Closed-form bounds for a benzenoid C₃₄H₂₀ hydrocarbon of eight rings in the Hubbard model

The molecule is C₃₄H₂₀, with the SMILES c1ccc2c(c1)ccc1c2ccc2ccc3c4c5ccccc5ccc4c4ccccc4c3c21. Its 34 carbons, numbered in that order, have one π orbital each, and the 41 bonds are 1–2–3–4–5–6, 7–8–…–34, 1–6, 4–10, 5–7, 9–34, 13–34, 16–33, 17–26, 18–23 and 27–32. The Hamiltonian is H = −t Σ hᵢⱼ + U Σ nᵢ↑nᵢ↓, where hᵢⱼ = Σσ (c†ᵢσ cⱼσ + h.c.) hops along a bond. Here t = 1 and U = 2.4, so energies are in units of t.

We bracket E₀, the lowest energy of this finite lattice model with 34 π electrons, from the bond graph and its spectrum. Working figures are rounded, while bounds come from interval arithmetic.

Bounds are rounded outwards (lower ones down, upper ones up), and working figures to the nearest. Gaps and percentages come from the printed bounds.

The graph is bipartite, with the 17 atoms 1, 3, 5, 8, 10, 12, 14, 16, 18, 20, 22, 24, 26, 28, 30, 32 and 34 on one sublattice and 17 on the other, so by Lieb's theorem the ground state has spin 0. Its adjacency matrix A has no zero eigenvalues, and the eigenvalues are ±x, where y = x² solves y¹⁷ − 41y¹⁶ + 758y¹⁵ − … − 3364 = 0. So x = 2.6276, 2.4427, 2.2177, 2.0885, 1.7910, 1.6637, 1.5792, 1.4142, 1.3569, 1.2490, 1.1435, 1.0765, 0.8658, 0.8371, 0.7040, 0.5893 and 0.4674. Dropping the repulsion gives E₀ ≥ −2Σx ≥ −48.229.

At half filling the repulsion equals 1.2Σ(nᵢ − 1)². Give each atom all of its repulsion and half of each hop. Its d neighbours act as one orbital with hopping √d/2, so that star's lowest energy is 0.6 − √(0.36 + d). With 20 of degree 2 and 14 of degree 3, E₀ ≥ −20×0.9363 − 14×1.2331 = −35.9894.

Langer and Mattis's bound splits H − 20.4 by spin, into two copies of Tσ + 0.6Σsᵢ(nᵢσ − ½), where Tσ is one spin's hopping and sᵢ = 2nᵢ,−σ − 1 = ±1 is conserved. With s the diagonal matrix of those signs, each is at least −½tr√(A² + 0.36 − 0.6(As + sA)). Changing sign on one sublattice reverses only the last term, so by concavity it can be dropped:
E₀ ≥ 20.4 − tr√(A² + 0.36) ≈ 20.4 − 2(2.6952 + 2.5153 + 2.2974 + 2.1730 + 1.8888 + 1.7686 + 1.6893 + 1.5362 + 1.4836 + 1.3856 + 1.2914 + 1.2324 + 1.0534 + 1.0299 + 0.9250 + 0.8410 + 0.7606) = −32.7334, and the certified bound is E₀ ≥ −32.734.

For upper bounds, let the two spins fill the negative levels of −A with opposite staggered potentials ±Δ. At Δ = 0.3, with ω = √(x² + Δ²), each eigenvalue ±x contributes −x²/ω to the hopping energy and Δ/ω to the total staggered moment.

x | eigenvalues | ω | x²/ω | Δ/ω
2.6276 | 2 | 2.6447 | 2.6106 | 0.1134
2.4427 | 2 | 2.4611 | 2.4244 | 0.1219
2.2177 | 2 | 2.2379 | 2.1977 | 0.1341
2.0885 | 2 | 2.1099 | 2.0673 | 0.1422
1.7910 | 2 | 1.8160 | 1.7663 | 0.1652
1.6637 | 2 | 1.6905 | 1.6373 | 0.1775
1.5792 | 2 | 1.6074 | 1.5515 | 0.1866
1.4142 | 2 | 1.4457 | 1.3834 | 0.2075
1.3569 | 2 | 1.3897 | 1.3249 | 0.2159
1.2490 | 2 | 1.2845 | 1.2145 | 0.2336
1.1435 | 2 | 1.1822 | 1.1061 | 0.2538
1.0765 | 2 | 1.1175 | 1.0370 | 0.2685
0.8658 | 2 | 0.9163 | 0.8181 | 0.3274
0.8371 | 2 | 0.8892 | 0.7881 | 0.3374
0.7040 | 2 | 0.7653 | 0.6476 | 0.3920
0.5893 | 2 | 0.6613 | 0.5251 | 0.4537
0.4674 | 2 | 0.5554 | 0.3933 | 0.5402

The hopping energy is −46.9864, and the moment per atom is m = 0.25123. Each atom's double occupancy is (1 − mᵢ²)/4, and uneven moments only lower the total, so this spin-density wave's repulsion is at most 20.4(1 − m²) ≈ 19.1124, and E₀ ≤ −27.874. A self-consistent unrestricted determinant reaches −27.895, with |n↑ − n↓| = 0.35 (7, 12), 0.34 (24), 0.33 (8, 11, 14), 0.32 (6, 15, 22, 25), 0.31 (3, 19), 0.29 (2, 20, 28, 31), 0.28 (1, 21), 0.27 (29, 30), 0.26 (17, 33), 0.25 (10), 0.24 (9, 26, 34), 0.23 (16), 0.22 (4, 13, 27) and 0.21 (5, 18, 23, 32) on the atoms in brackets.

The free determinant Φ can also be mixed with Σ(nᵢ↑ − ½)(nᵢ↓ − ½)Φ. Φ's bond orders pᵢⱼ = (sign A)ᵢⱼ run from 0.447 on 26–27 to 0.757 on 7–8. Before rounding, they have Σp⁴ = 5.719 over all pairs and Σp³ = 8.903 over bonds. By Wick's theorem the new state has norm² v = (34 + 2×5.719)/16 = 2.840, and lies (48.228 + 2×8.903)/(4v) = 5.813 above Φ. This two-state mixture has about −27.828 + 2.9065 − √(2.9065² + 5.76v), and gives E₀ ≤ −29.902.

With the two-state mixture, −32.734 ≤ E₀ ≤ −29.902, a gap of 9.5% of that state's binding energy from separate atoms. The ground state is also a trial state at any other U′, with energy E₀ + (U′ − 2.4)D, where D = Σ⟨nᵢ↑nᵢ↓⟩. Langer and Mattis's bound is −44.214 at U′ = 0.5 and −22.076 at U′ = 5.5, so (−22.076 + 29.902)/3.1 ≤ D ≤ (−29.902 + 44.214)/1.9. The mean double occupancy D/34 therefore lies between 0.074 and 0.222.